A lower bound on the ⁵S° energy of Hf⁶⁶⁺, starting from three moments of the distance between electrons

In Hf⁶⁶⁺, N = 6 electrons move around a fixed nucleus of charge Z = 72. In atomic units their nonrelativistic Hamiltonian is H = Σ h_i + Σ 1/r_ij, with h = −½∇² − Z/r and the second sum over the 15 pairs. We bound E, the lowest energy with total spin S = 2, orbital angular momentum L = 0 and odd parity, in the continuum and not just in a basis set. H conserves those and the z components of S and L, so we fix them all. States and levels of H always mean those of this sector. Working is shown rounded, but the final bounds have been verified in interval arithmetic from the exact integrals. Bounds on E are rounded outwards, and the windows between them come from the printed numbers. Some other working uses unrounded values, so its last digits may not match, and a number printed as zero may only be small.

Shells and pairs
The levels of h are −Z²/2n², which is −2592 for the K shell (1s) and −648 for the L shell (2s and 2p). Call everything orthogonal to them external, or X. There h ≥ −Z²/18 = −288.0. The lowest occupation of the shells is K²L⁴, with a one-electron energy of −(3/2)Z² = −7776. Its only ⁵S° term comes from the configuration 1s² 2s 2p³.

The mean of any function of r₁₂ in a pair state is a combination of the direct and exchange radial integrals F^k and G^k of its k-th Legendre component. For Z = 1 these are:
integral | r₁₂ | 1/r₁₂ | 1/r₁₂²
F⁰(1s,1s) | 35/16 | 5/8 | 2/3
F⁰(1s,2s) | 1007/162 | 17/81 | 0.09007
G⁰(1s,2s) | −896/19683 | 16/729 | 512/10935
F⁰(1s,2p) | 2549/486 | 59/243 | 0.08833
G¹(1s,2p) | −896/2187 | 112/2187 | 256/3645
F⁰(2s,2s) | 2167/256 | 77/512 | 4/105
F⁰(2s,2p) | 2001/256 | 83/512 | 17/420
G¹(2s,2p) | −837/256 | 45/512 | 3/56
F⁰(2p,2p) | 1815/256 | 93/512 | 11/210
F²(2p,2p) | −165/256 | 45/512 | 2/21

They scale as 1/Z, Z and Z². Here are the pair states at Z = 72, with the mean number of pairs that the ⁵S° term has in each.
pair | number | integrals | ⟨r₁₂⟩ | ⟨1/r₁₂⟩ | ⟨1/r₁₂²⟩
1s² ¹S | 1 | F⁰ | 0.03038 | 45.00 | 3456
1s2s ¹S | 1/2 | F⁰ + G⁰ | 0.08570 | 16.69 | 709.6
1s2s ³S | 3/2 | F⁰ − G⁰ | 0.08697 | 13.53 | 224.2
1s2p ¹P° | 3/2 | F⁰ + (1/3)G¹ | 0.07095 | 18.71 | 579.3
1s2p ³P° | 9/2 | F⁰ − (1/3)G¹ | 0.07474 | 16.25 | 336.5
2s² ¹S | 0 | F⁰ | 0.1176 | 10.83 | 197.5
2s2p ¹P° | 0 | F⁰ + (1/3)G¹ | 0.09342 | 13.78 | 302.4
2s2p ³P° | 3 | F⁰ − (1/3)G¹ | 0.1237 | 9.562 | 117.3
2p² ¹S | 0 | F⁰ + (2/5)F² | 0.09489 | 15.61 | 469.0
2p² ³P | 3 | F⁰ − (1/5)F² | 0.1003 | 11.81 | 172.8
2p² ¹D | 0 | F⁰ + (1/25)F² | 0.09811 | 13.33 | 291.3
The pairs 2s² ¹S and 2p² ¹S have the same symmetry. The element between them, −G¹(2s,2p)/√3, is 0.02622 for r₁₂ and −3.654 for 1/r₁₂.

The upper bound
Summed over the pairs, the repulsion is 45.00 + (1/2)·16.69 + (3/2)·13.53 + (3/2)·18.71 + (9/2)·16.25 + 3·9.562 + 3·11.81 = 239.0, so the hydrogenic state has the energy −7537.0. With Z − q in place of Z in its orbitals, it has −(3/2)(Z² − q²) + 3.319(Z − q). That is least at q = 1.11, and gives E ≤ −7538.8. Hydrogenic orbitals with the separate charges 71.6 for 1s, 70.5 for 2s and 69.4 for 2p, made orthogonal in order of n, give E ≤ −7540.1.

A first lower bound
Bazley's inequality says that 1/r₁₂ ≥ Π(Π r₁₂ Π)⁻¹Π for any projector Π on pair states. For each pair we may choose Π according to where the other electrons are, since that commutes with everything that acts on the pair. Take Π to project on the KK, KL or LL pair states, whichever makes the number of K electrons 2. The resulting Hamiltonian conserves the occupation of the shells. With two K electrons, each pair within the K and L shells keeps a repulsion of 1/⟨r₁₂⟩. The exception is 2s² ¹S with 2p² ¹S, whose 2 × 2 matrix has to be inverted. That gives them 9.064 and 11.23, with −2.504 between them. All other pairs keep nothing.

In K²L⁴ the repulsion kept is 32.91 + (1/2)·11.67 + (3/2)·11.50 + (3/2)·14.09 + (9/2)·13.38 + 3·8.084 + 3·9.974 = 191.5, which gives an energy of −7584.5. In K²L³X, the K and L electrons must have spin 3/2. Of such terms, 1s² 2s 2p² ⁴P keeps the least repulsion, 32.91 + (1/2)·11.67 + (3/2)·11.50 + 14.09 + 3·13.38 + 2·8.084 + 9.974 = 136.4. In the same way, each other occupation that occurs in the sector has a floor under its energy.
occupation | one-electron energy ≥ | lowest term | repulsion kept | floor
K²L³X | −7416.0 | 1s² 2s 2p² ⁴P | 136.4 | −7279.6
K²L²X² | −7056.0 | 1s² 2s 2p ³P° | 91.2 | −6964.8
KL⁵ | −5832.0 | – | 0 | −5832.0
KL⁴X | −5472.0 | – | 0 | −5472.0
KL³X² | −5112.0 | – | 0 | −5112.0
L⁵X | −3528.0 | – | 0 | −3528.0
L⁴X² | −3168.0 | – | 0 | −3168.0
Of the remaining occupations that symmetry doesn't rule out, K²LX³ has the lowest floor, −6640.0.
Every floor is higher, so E ≥ −7584.5.

Spending the spare energy
The other occupations have energy to spare, and we can trade it for more repulsion in the lowest one. Write V = 1/r₁₂, W = Π(Π r₁₂ Π)⁻¹Π and Q = 1 − Π. Bazley's inequality loses Δ = ΠVΠ − W. For any operator Y, expanding (1 − r₁₂Y)†V(1 − r₁₂Y) ≥ 0 gives V ≥ Y + Y† − Y†r₁₂Y. With Y = (1 − τ)W + τVΠ, that is V ≥ ΠVΠ − (1 − τ)²Δ + τ(QVΠ + ΠVQ). The last term takes the pair out of Π, and we remove it by completing a square with any κ > 0:
V ≥ ΠVΠ − (1 − τ)²Δ − τ²σ²/κ − κQ, where σ² = ΠV²Π − (ΠVΠ)².
The best τ is Δκ/(Δκ + σ²), which recovers τΔ. In return, a pair that is outside Π now attracts with strength κ. We use this only where the other electrons' shells are those of K²L⁴ less a pair in Π, with its own κ and τ for KK, KL and LL pairs, and keep Bazley's inequality elsewhere.

For example, 1s2p ³P° has Δ = 16.25 − 1/0.07474 = 2.87 and σ² = 336.5 − 16.25² = 72.4. For small κ a class of pairs recovers about κΔ²/σ². Q can be divided as well. Let a pair with both electrons external pay κ′ in place of κ. If σ′² is the share of σ² that comes from such states, then σ²/κ becomes (σ² − σ′²)/κ + σ′²/κ′. Finding σ′² takes further exact integrals, beyond the three moments. Summed over the pairs:
pairs | Δ | σ² | σ′² | Δ²/σ²
KK | 12.1 | 1431 | 993 | 0.10
KL | 25.4 | 947 | 351 | 0.68
LL | 9.95 | 177 | 80.9 | 0.56

Each other occupation pays for every pair whose removal leaves the same shells as removing a pair from K²L⁴. Its spare energy, the height of its floor above −7584.5, has to cover both that payment and the gain in the bound.
occupation | spare energy | payment
K²L³X | 304.9 | 2κ_KL + 3κ_LL
K²L²X² | 619.7 | κ′_LL
KL⁵ | 1752 | 5κ_KK + 10κ_KL
KL⁴X | 2112 | κ_KK + 4κ_KL
KL³X² | 2472 | κ′_KL
L⁵X | 4056 | 5κ_KK
L⁴X² | 4416 | κ′_KK

The occupation with the least to spare for each payment is K²L³X. A unit of its spare energy buys at first 0.68/2 = 0.34 from KL pairs or 0.56/3 = 0.19 from LL pairs, if κ′ = κ. It pays nothing for KK pairs, so only the other occupations limit κ_KK. We optimize the prices in several forms, to two digits, and note which occupation has the least left over.
form | κ_KK | κ_KL | κ_LL | κ′_KK | κ′_KL | κ′_LL | least left over | gain
all equal | 55 | 55 | 55 | 55 | 55 | 55 | K²L³X | 26.5
only KK pairs | 340 | 0 | 0 | 340 | 0 | 0 | KL⁵ | 9.0
only KK and KL pairs | 140 | 100 | 0 | 140 | 100 | 0 | KL⁵ | 25.1
only KK and LL pairs | 340 | 0 | 95 | 340 | 0 | 95 | K²L³X | 17.3
κ′ = κ in each class | 180 | 80 | 37 | 180 | 80 | 37 | K²L³X | 31.3
all free | 170 | 84 | 33 | 4300 | 2400 | 580 | K²L³X | 37.2

The proof
KK pairs: σ²/κ is 438/170 + 993/4300 = 2.81, so take τ = 0.81 ≈ 12.1/(12.1 + 2.81). The loss is 0.19²·12.1 + 0.81²·2.81 = 2.28.
KL pairs: σ²/κ is 596/84 + 351/2400 = 7.24, so take τ = 0.78 ≈ 25.4/(25.4 + 7.24). The loss is 0.22²·25.4 + 0.78²·7.24 = 5.63.
LL pairs: σ²/κ is 96.4/33 + 80.9/580 = 3.06, so take τ = 0.76 ≈ 9.95/(9.95 + 3.06). The loss is 0.24²·9.95 + 0.76²·3.06 = 2.34.
So K²L⁴ keeps a repulsion of 239.0 − 10.3 = 228.7, for an energy of −7547.3. After paying, the lowest other floors are −7279.6 − 2·84 − 3·33 = −7546.6 for K²L³X, −6964.8 − 580 = −7544.8 for K²L²X² and −5832.0 − 5·170 − 10·84 = −7522.0 for KL⁵.

Result
−7547.3 ≤ E ≤ −7540.1. The window of 7.2 is 3.0% of the hydrogenic state's repulsion, where Bazley's inequality alone left 44.4.